Boundary terms in a cluster bound for the Hubbard model on the chain at n = 2/3

Spin-½ electrons move on an infinite one-dimensional lattice. The bonds are j–(j+1). Each site has two bonds.

  H = −Σ_bonds t T_ij + Σ_sites U d_i,

with T_ij = Σ_σ (c†_iσ c_jσ + h.c.), n_i = n_i↑ + n_i↓ and d_i = n_i↑ n_i↓. Here t = 1 and U = 12. There are n = 2/3 electrons per site, and e is the ground-state energy per site.

Take 6 consecutive sites, numbered 1 to 6. Which equalities between the means of equivalent operators raise its lower bound on e most, starting from equal weights?

Bounds are rounded outwards (lower ones down, upper ones up). Gaps and percentages come from the printed numbers.

Averaging a ground state over the lattice's symmetries keeps its energy and gives equivalent terms equal means. So if a cluster operator h has the same total coefficient, for each type of term, as one cell of H − μ Σ n_i, then e − (2/3)μ = ⟨h⟩, which is at least the lowest level λ of h over all sectors of particle number and Sᶻ. Each bound has its own best μ, and a cluster's means refer to a mixture of the lowest states of h with the right density. The cluster has the bonds 12 23 34 45 56. Equal weights give
  h = −0.2(T_12 + T_23 + T_34 + T_45 + T_56) + 2(d_1 + d_2 + d_3 + d_4 + d_5 + d_6) − μ[(1/6)(n_1 + n_2 + n_3 + n_4 + n_5 + n_6)],
and e ≥ −0.7444 at μ ≈ 0.06. The largest sector has 400 states. Some of the means that should agree are (uncertified)
  T_12 0.934, T_23 0.897, T_34 0.655;
  n_1 0.705, n_2 0.628, n_3 0.667.

Upper bounds come from trial states. Uncorrelated sites, filled at random so as to minimize just the on-site terms, have energy 0. A Hartree–Fock state (local spins up to 0.33, a net spin of 0.33 per site) gives e ≤ −0.5513. Matrix-product states of bond dimension 16, 40 and 100 give e ≤ −0.6635, −0.6659 and −0.6664. A gap is the distance from a lower bound to −0.6664, relative to the energy 0.6664 gained over the uncorrelated sites.

If operators F and G are equivalent in the lattice, a multiple of F − G may be added to h, and the best one forces ⟨F⟩ = ⟨G⟩. Below, operators are averaged over the permutations generated by (1 6)(2 5)(3 4). We write S_i for the spin at i, X_ij = Σ_σ (c†_iσ c_jσ + h.c.) n_i,−σ, Y_ij = Σ_σ (c†_iσ c_jσ + h.c.)(n_i,−σ − n_j,−σ)² and S_ij = ½ c†_i σ c_j + h.c. (σ being the Pauli matrices). For the five types of operator whose means disagree most, among simple ones on up to three orbitals, imposing just the most violated relation gives
  T_13 − T_24, with mean 0.421: e ≥ −0.7368;
  n_2 T_13 − n_3 T_24, with mean 0.391: e ≥ −0.7346;
  n_3 T_46 − n_1 T_24, with mean 0.284: e ≥ −0.7395;
  S_3·S_45 − S_1·S_23, with mean 0.285: e ≥ −0.7350;
  T_12 − T_34, with mean 0.279: e ≥ −0.7351.
Each step below makes such trials and keeps the best, reoptimizing all coefficients.
step | F | G | ⟨F⟩, ⟨G⟩ before | both after | lower bound | its rise as a share of the starting gap
1 | n_2 T_13 | n_3 T_24 | 0.441, 0.050 | 0.205 | −0.7346 | 13%
2 | S_1·S_45 | S_2·S_56 | 0.091, −0.020 | 0.041 | −0.7247 | 13%
3 | n_1 T_23 | n_2 T_34 | 0.623, 0.476 | 0.564 | −0.7212 | 4.5%
4 | X_21 | X_12 | 0.145, 0.095 | 0.123 | −0.7187 | 3.2%
5 | n_1 T_34 | n_2 T_45 | 0.605, 0.504 | 0.548 | −0.7161 | 3.3%
6 | X_15 | X_26 | −0.022, −0.060 | −0.036 | −0.7139 | 2.8%
7 | n_2 n_3 n_4 | n_1 n_2 n_3 | 0.155, 0.121 | 0.134 | −0.7132 | 0.9%
8 | n_2 T_34 | n_3 T_45 | 0.568, 0.535 | 0.560 | −0.7125 | 0.9%
9 | Y_13 | Y_24 | 0.152, 0.125 | 0.139 | −0.7117 | 1.0%

At step 2 the largest mismatch, 0.170 between n_1 T_23 and n_2 T_34, would have gained 0.0055, against 0.0099 for the one kept. Steps 1, 2, 3, 4, 5, 6, 7, 8 and 9 bring in operators that h did not contain. Rounded to three decimals, the final certificate, at μ = 0.425, adds to h
  0.061(n_2 T_13 − n_3 T_24) + 0.108(S_1·S_45 − S_2·S_56) + 0.079(n_1 T_23 − n_2 T_34) + 0.103(X_21 − X_12) + 0.064(n_1 T_34 − n_2 T_45) + 0.14(X_15 − X_26) + 0.06(n_2 n_3 n_4 − n_1 n_2 n_3) + 0.063(n_2 T_34 − n_3 T_45) + 0.059(Y_13 − Y_24).
With 0, 1, 2, … electrons the lowest levels are about 0.00, −0.43, −0.81, −0.992, −0.995, −0.945, −0.72, 0.89, 2.59, 4.58, 6.62, 8.84, 11.15. The proved minimum gives e ≥ −0.9950 + 0.425 × 2/3 ≥ −0.7117.

Optimizing the weights of H's terms imposes 6 relations and gives −0.7076. Whole families, with P_ij = c†_i↑ c†_i↓ c_j↓ c_j↑ + h.c. and R_kij = c†_k↑ c†_k↓ (c_i↓ c_j↑ + c_j↓ c_i↑) + h.c., add to that:
family | more relations | lower bound | share of that gap closed
+ X_ij | 10 | −0.7055 | 5.1%
+ n_i d_j | 10 | −0.7058 | 4.4%
+ R_kij | 14 | −0.7058 | 4.4%
+ S_k·S_ij | 14 | −0.7062 | 3.4%
+ d_k T_ij | 14 | −0.7066 | 2.4%
+ d_k S_i·S_j | 14 | −0.7066 | 2.4%
+ n_k T_ij | 14 | −0.7067 | 2.2%
+ n_k S_i·S_j | 14 | −0.7070 | 1.5%
+ P_ij | 4 | −0.7075 | 0.2%
+ Y_ij | 4 | −0.7075 | 0.2%
+ n_i n_j | 4 | −0.7075 | 0.2%
+ the families on up to two orbitals together | 42 | −0.7054 | 5.3%
+ the families on up to three orbitals together | 130 | −0.7054 | 5.3%
The first eight families' largest mismatches at the optimized weights are X_12 0.141 against X_21 0.117; n_1 d_2 0.002 against n_2 d_1 0.001; R_123 0.069 against R_312 0.051; S_2·S_14 −0.112 against S_3·S_14 −0.130; d_3 T_12 0.005 against d_1 T_23 0.003; d_1 S_3·S_4 −0.001 against d_3 S_5·S_6 −0.002; n_3 T_46 0.318 against n_1 T_24 0.298; n_1 S_2·S_3 −0.066 against n_3 S_1·S_2 −0.074.
The families T_ij, S_i·S_j, n_k n_i n_j and d_i d_j, with 14 relations in all, gain next to nothing alone and have no row. The last row took 0.5 s from a warm start, and the nine chosen relations reach 84% of its gain over their starting point.

The gap 0.0390 of the best bound splits among the terms of H by the difference of their uncertified means:
term | coefficient per site | mean in the bound | in the best trial state | part of the gap
d_i | 12 | 0.00945 | 0.00863 | −0.010
T_ij | −1 | 0.81876 | 0.77007 | 0.049

Result: −0.7054 ≤ e ≤ −0.6664, a gap of 5.9%. The lower bound comes from adding the families on up to two orbitals together, by a separate certificate that is not shown. The best mean-field energy found, −0.5513, is too high by 0.1151 to 0.1541.